A moment hierarchy for spins 5/2 on a 16-site fragment of the honeycomb lattice

All 16 sites have spin s = 5/2. H = Σ J Sᵢ·Sⱼ over 17 bonds:
J = 1 on 1–2, 1–3, 2–4, 3–5, 4–6, 5–6, 5–7, 7–8, 8–9, 8–10, 10–11, 11–12, 11–13, 12–14, 13–15, 14–16, 15–16
It has 2.8×10¹² states and 8 site symmetries. Enclose its ground-state energy E₀.

Bounds are rounded outwards (lower ones down, upper ones up). Gaps and percentages come from the printed bounds.

Luttinger–Tisza. As a matrix, J + diag(μ) ⪰ 0 for μ = 2 on {1,2,3,4,6,7,10,12…16}, 3 on {5,8,11} and 1 on {9}. Then H + ½Σ μSᵢ² is a sum of squares, and E₀ ≥ −½Σ μ s(s+1) = −½(12×2×8.75 + 3×3×8.75 + 1×8.75) ≥ −148.75. With s² instead, unentangled states have ⟨H⟩ ≥ −106.25.

Or split H into solvable pieces and their symmetry images, and add up the minima. S(A) sums the spins on the sites A:
  S₅·S(3,6,7) ≥ −(5/2)×(15/2 + 1) = −21.25; likewise S₁₁·S(10,12,13)
  S₈·S(7,9,10) ≥ −(5/2)×(15/2 + 1) = −21.25
  S₁·S(2,3) ≥ −(5/2)×(5 + 1) = −15; likewise S₄·S(2,6), S₁₄·S(12,16) and S₁₅·S(13,16)
So E₀ ≥ −2×21.25 − 21.25 − 4×15 = −123.75. Luttinger–Tisza's optimum would make S₅·S(3,6,7) ≈ −26.2, below its minimum.

Matrix-product states of spin 5 keeping 10, 30 and 100 multiplets (4 s) certify E₀ ≤ −120.24, −120.346 and −120.349. From below, minimize ⟨H⟩ over moments that obey ⟨O†O⟩ ≥ 0 for O in a growing span of operators, and two commutator conditions that any ground state meets. Quadratics are Sᵢ·Sⱼ, Sᵢ×Sⱼ and the symmetric traceless tensors SᵢᵃSⱼᵇ (also with i = j). Gaps are relative to the best trial energy, −120.349:
  the identity and the 16 spins, which is Luttinger–Tisza with the best μ (39 moments, <0.1 s): E₀ ≥ −148.75, gap 24%
  + quadratics on the 17 bonds (231 moments, 0.1 s): E₀ ≥ −121.77, gap 1.2%
  + quadratics on 38 pairs within distance 2 (590 moments, 0.5 s): E₀ ≥ −120.87, gap 0.43%
  + quadratics on all 120 pairs (1640 moments, 5 s): E₀ ≥ −120.63, gap 0.23%
  + ⟨[H, Sᵢ·Sⱼ×Sₖ]⟩ = 0 (1640 moments, 5 s): E₀ ≥ −120.60, gap 0.21%
  + ⟨[O†, [H, O]]⟩ ≥ 0 (1640 moments, 11 s): E₀ ≥ −120.54, gap 0.16%
  + Sᵢ(Sⱼ·Sₖ) and Sᵢ·Sⱼ×Sₖ on connected sites (2651 moments, 20 s): E₀ ≥ −120.380, gap 0.026%
So −7.5238 ≤ E₀/16 ≤ −7.5218. Entanglement gains at least −106.25 + 120.349 = 14.099, and the enclosure's width, 0.031, is 0.22% of that.

The quadratics gain 28.12 in reaching −120.63. That bound falls to −122.54 (7% of the gain lost) without Sᵢ·Sⱼ, falls to −139.59 (67% of the gain lost) without Sᵢ×Sⱼ and barely changes without the tensors.

Uncertified mean ⟨Sᵢ·Sⱼ⟩ in the last relaxation (trial state in brackets), for 31 of the 120 pairs:
  distance 1: −7.25 (−7.25) on 4 pairs like 1–2, −7.33 (−7.32) on 4 pairs like 1–3, −6.89 (−6.89) on 4 pairs like 3–5, −6.85 (−6.85) on 2 pairs like 5–7, −6.80 (−6.80) on 2 pairs like 7–8, −7.22 (−7.22) on 8–9
  distance 2: 5.86 (5.86) on 2 pairs like 1–4
  distance 3: −5.83 (−5.83) on 4 pairs like 1–6
  distance 4: 4.66 (4.67) on 4 pairs like 1–8
  distance 5: −4.88 (−4.90) on 4 pairs like 1–9
The pieces' gap of 2.8% arises as the trial state's unrounded correlations give S₅·S(3,6,7) ≈ −20.63 against −21.25, S₈·S(7,9,10) ≈ −20.82 against −21.25 and S₁·S(2,3) ≈ −14.57 against −15.

With ⟨H⟩ at most the trial energy, quadratics and commutators certify that in any ground state ⟨Sᵢ·Sⱼ⟩, averaged over the 2 pairs like 7–8, is in [−6.9, −6.64], below the unentangled limit −6.25. Likewise 27.5 ≤ S(S+1) ≤ 32.1, so the total spin is 5. As no loop is frustrated, Lieb–Mattis agrees.